Zero-range trimers of one atom each of ¹⁷⁴Yb, ¹³³Cs and ⁸⁸Sr

One atom each of ¹⁷⁴Yb, ¹³³Cs and ⁸⁸Sr are at rest in the continuum, with orbital angular momentum L = 0. Units are such that ħ²/2m = 44/87, 88/133 and 1. The ¹⁷⁴Yb–⁸⁸Sr and ¹³³Cs–⁸⁸Sr pairs alone have zero-range s-wave forces, which act only while the third particle's wave number q is below Λ = 1. The scattering length is a₁ = −50, −200, −3000, ∞, 1000, 100 or 10 for the first, with a₂ = 30. Enclose the trimers' energies E = −B.

Bounds and ranges are rounded outwards (lower ends down, upper ends up), with λ and each entry of Schur's maximum rounded up. Percentage excesses come from the printed bounds.

Counting levels. Below the dimer threshold, the number of levels under −B equals the number of eigenvalues above 1 of the Skorniakov–Ter-Martirosian kernel K(q, q′) on 0 < q < Λ (Birman–Schwinger). With k = ħ²/2m, a pair ij and its spectator l have kinetic energy κp² + νq², where κ = kᵢ + kⱼ and ν = kₗ + kᵢkⱼ/κ, and d(q) is the pair's inverse scattering amplitude. Passing a particle k from a pair κ to a pair κ′ contributes w/(π sin φ) times the Legendre function Q₀(z) = artanh(1/z), where sin φ = k/√(κκ′) and w counts the exchanges:
¹⁷⁴Yb–⁸⁸Sr has κ = 131/87 and ν ≈ 0.9975, so d₁(q) = √(0.6625q² + (87/131)B) − 1/a₁;
¹³³Cs–⁸⁸Sr has κ = 221/133 and ν ≈ 0.9039, so d₂(q) = √(0.5440q² + 0.6018B) − 1/a₂;
w = 1 and sin φ ≈ 0.6322 give K₁₂ ≈ 0.5035 Q₀[((221/133)q² + (131/87)q′² + B)/(2qq′)]/√(d₁(q) d₂(q′)).
K is symmetric, and its other blocks vanish. These decimals are rounded, and everything is calculated from the unrounded κ, ν and sin φ.

Scale invariance. At B = 1/a = 0 and without the cut-off, each block multiplies q^(is − 1/2) by 2w sinh(φs)/[s sin 2φ cosh(πs/2)], with q measured in units of √κ. At s = 0 these form the matrix [0, 1.3972; 1.3972, 0], whose top eigenvalue is at most λ = 1.398. It falls to 1 at s₀ ∈ [0.57308, 0.57309], so when every a is infinite there is an Efimov tower, with energy ratios tending to exp(2π/s₀) ≈ 5.8×10⁴. Since Q₀ is positive and falls as B grows, Schur's test rules out levels below −B if d(q) ≥ λq√(ν/κ) for all q < Λ. Take a₁ = ∞, where the threshold is at B ≈ 0.001846. The worst q is Λ, so B ≤ max of κ(λΛ√(ν/κ) + 1/a)² − νΛ², that is of 0.953 and 0.979.

Sharper tests. A trace of K² or K⁴ below 1 also excludes levels. For two-sided bounds, K is interpolated at n Gauss points on each of about 9 panels (more at shallower depths). Analyticity bounds the error in the Hilbert–Schmidt norm by a δ ∝ 3⁻ⁿ, and no eigenvalue moves by more. For the lowest level:
test | B ≥ | B ≤ | its excess over the best lower bound | time
Schur's test | – | 0.979 | 29416% | <0.01 s
tr K² < 1 | – | 0.0271 | 717% | 0.06 s
tr K⁴ < 1 | – | 0.00929 | 180% | 0.06 s
n = 7, δ ≈ 0.14 | – | 0.0105 | 217% | 0.1 s
n = 10, δ ≈ 0.0051 | 0.00320 | 0.00356 | 7.3% | 0.2 s
n = 14, δ ≈ 6.3×10⁻⁵ | 0.0033153 | 0.0033183 | 0.045% | 0.1 s
n = 19, δ ≈ 2.6×10⁻⁷ | 0.003316792 | 0.003316814 | 0.00066% | 0.2 s
At that level K's largest eigenvalues in size are about 1.000, −1.000, 0.391, −0.391 and 0.138; all but the 1 are slack in the traces. As the depth below threshold shrinks, the three highest eigenvalues rise (uncertified; the trace runs over all, unrounded):
depth | first | second | third | tr K²
0.1 | 0.4800 | 0.0762 | 0.0131 | 0.4728
0.01 | 0.8040 | 0.2424 | 0.0705 | 1.421
0.001 | 1.031 | 0.4151 | 0.1500 | 2.522
0.0001 | 1.152 | 0.5072 | 0.1936 | 3.258
1×10⁻⁵ | 1.199 | 0.5389 | 0.2078 | 3.560
1×10⁻⁷ | 1.220 | 0.5521 | 0.2135 | 3.696

The spectrum, with n = 19 (14 for the last column) and up to five levels. Depths are measured from the threshold.
a₁ | threshold B | depths of the levels | any other is shallower than
−50 | 0.001846 | [0.0005238, 0.0005239] | 2×10⁻⁷
−200 | 0.001846 | [0.001181, 0.001182] | 2×10⁻⁷
−3000 | 0.001846 | [0.001450, 0.001451] | 2×10⁻⁷
∞ | 0.001846 | [0.001470, 0.001471] | 2×10⁻⁷
1000 | 0.001846 | [0.001532, 0.001533] | 2×10⁻⁷
100 | 0.001846 | [0.002162, 0.002163] | 2×10⁻⁷
10 | 0.01506 | [0.003739, 0.003740] | 2×10⁻⁶